The equation of state of the attractive Hubbard model on the Lieb ladder

Spin-½ electrons move on an infinite one-dimensional lattice with sites A, B, C, D and E in each cell. Each cell's bonds, with the far end's cell offset in brackets, are of two types:
  α: A–C, B–D, C–A(1), D–B(1)
  β: A–E, B–E
Coordination numbers are 3 for A and B, and 2 for C, D and E.

  H = −Σ_bonds t T_ij + Σ_sites U d_i,

with T_ij = Σ_σ (c†_iσ c_jσ + h.c.), n_i = n_i↑ + n_i↓ and d_i = n_i↑ n_i↓. Here t = 1 and U = −8. Let e(n) be the ground-state energy per site at n electrons per site. What do bounds on it prove about the chemical potential, the charge gap at n = 1 and phase separation?

Bounds are rounded outwards (lower ones down, upper ones up), and a tiny safety margin can shift even round values. Percentages come from the printed numbers.

Lower bounds come from Anderson's argument. In a symmetry-averaged state equivalent terms have equal means, so one cell of H − μ Σ n_i has the same mean as any cluster operator h with the same total coefficient for each type of term. That mean is at least the lowest level of h over all particle numbers. The equivalent sites are A ~ B and C ~ D. The coefficients are optimized on the sites C0 A1 C1 E1, and then on A0 C0 D0 A1 B1 C1 D1 E1, there with T_ij and S_i·S_j allowed on further pairs (S_i the spin at i), in 25 s a point. Sites are named by position, so B1 is site B of cell 1. Upper bounds are from matrix-product states of bond dimension up to 56. The gap between the two is given relative to the energy that the upper bound gains over uncorrelated sites, filled at random so as to minimize just the on-site terms.

At n = 1, with sites numbered from 1 as listed, the coefficients on four sites, at μ = −4, round to
  h = −4(T_12 + T_23)/2 − 2 T_24 − 16 d_2 − 16(d_1 + d_3)/2 − 8 d_4 + 8 n_2 + 8(n_1 + n_3)/2 + 4 n_4.
With 0, 1, 2, … electrons the lowest levels are about 0.00, 2.00, −2.472, 0.53, −2.472, 0.53, −2.472, 2.00, 0.00. The proved minimum gives e ≥ [−2.4722 − 4 × 5]/5 ≥ −4.4945.

The table's other lower bounds, including all those on 8 sites, come from separate certificates that are not shown. Unless stated otherwise, what follows uses the better lower bound in each row. Each certificate holds at every density, as a line of slope μ below e(n).
n | lower bound, 4 sites | lower bound, 8 sites | upper bound | uncorrelated sites | gap | the better bound's line
1/5 | −0.9577 | −0.9222 | −0.9152 | −0.8000 | 6.1% | −0.0002 − 4.61n
2/5 | −1.9153 | −1.8372 | −1.8199 | −1.6000 | 7.9% | −0.0208 − 4.541n
3/5 | −2.8700 | −2.7278 | −2.7046 | −2.4000 | 7.6% | −0.1004 − 4.379n
4/5 | −3.6945 | −3.5873 | −3.5613 | −3.2000 | 7.2% | −0.2793 − 4.135n
1 | −4.4945 | −4.3918 | −4.3589 | −4.0000 | 9.2% | −0.3918 − 4n
6/5 | −5.2945 | −5.1872 | −5.1613 | −4.8000 | 7.2% | −0.5504 − 3.864n
Exactly, e(0) = 0 and e(2) = −8.

Since e is convex, its slopes on either side of n lie between those of any chords to a lower and a higher density. The best chords give:
  n = 1/5: μ ≥ (−0.9222 − 0)/0.2 ≥ −4.62 and μ ≤ (−1.8199 + 0.9222)/0.2 ≤ −4.48
  n = 2/5: μ ≥ (−1.8372 − 0)/0.4 ≥ −4.60 and μ ≤ (−2.7046 + 1.8372)/0.2 ≤ −4.33
  n = 3/5: μ ≥ (−2.7278 + 0.9152)/0.4 ≥ −4.54 and μ ≤ (−3.5613 + 2.7278)/0.2 ≤ −4.16
  n = 4/5: μ ≥ (−3.5873 + 2.7046)/0.2 ≥ −4.42 and μ ≤ (−5.1613 + 3.5873)/0.4 ≤ −3.93
  n = 1: μ ≥ (−4.3918 + 3.5613)/0.2 ≥ −4.16 and μ ≤ (−5.1613 + 4.3918)/0.2 ≤ −3.84
  n = 6/5: μ ≥ (−5.1872 + 3.5613)/0.4 ≥ −4.07 and μ ≤ (−8 + 5.1872)/0.8 ≤ −3.51
The charge gap at n = 1, the jump of the slope, is at most −3.84 + 4.16 = 0.32. Chords cannot show that it is positive.

If two densities coexist, e is linear between them. That rules out these pairs, and any that enclose them:
  0 and 3/5: mixed with weights 2/3 and 1/3, they have energy at least −0.9093, but e(1/5) ≤ −0.9152;
  1/5 and 4/5: mixed with weights 2/3 and 1/3, they have energy at least −1.8106, but e(2/5) ≤ −1.8199;
  3/5 and 1: mixed with weights 1/2 and 1/2, they have energy at least −3.5598, but e(4/5) ≤ −3.5613;
  1 and 2: mixed with weights 4/5 and 1/5, they have energy at least −5.1135, but e(6/5) ≤ −5.1613.

At a given μ the density minimizes e − μn. A line a + sn and a trial value Φ of e − μn then require a + (s − μ)n ≤ Φ.
  At μ = −4.5 the state with n = 2/5 reaches −0.0199, so n ≥ (−0.0199 + 0.0002)/(−4.61 + 4.5) ≥ 0.17 and n ≤ (−0.0199 + 0.1004)/(−4.379 + 4.5) ≤ 0.67.
  At μ = −4.3 the state with n = 3/5 reaches −0.1246, so n ≥ (−0.1246 + 0.0208)/(−4.541 + 4.3) ≥ 0.43 and n ≤ (−0.1246 + 0.3918)/(−4 + 4.3) ≤ 0.90.
  At μ = −4.2 the state with n = 4/5 reaches −0.2013, so n ≥ (−0.2013 + 0.1004)/(−4.379 + 4.2) ≥ 0.56 and n ≤ (−0.2013 + 0.3918)/(−4 + 4.2) ≤ 0.96.
  At μ = −4 the state with n = 4/5 reaches −0.3613, so n ≥ (−0.3613 + 0.1004)/(−4.379 + 4) ≥ 0.68 and n ≤ (−0.3613 + 0.5504)/(−3.864 + 4) ≤ 1.40.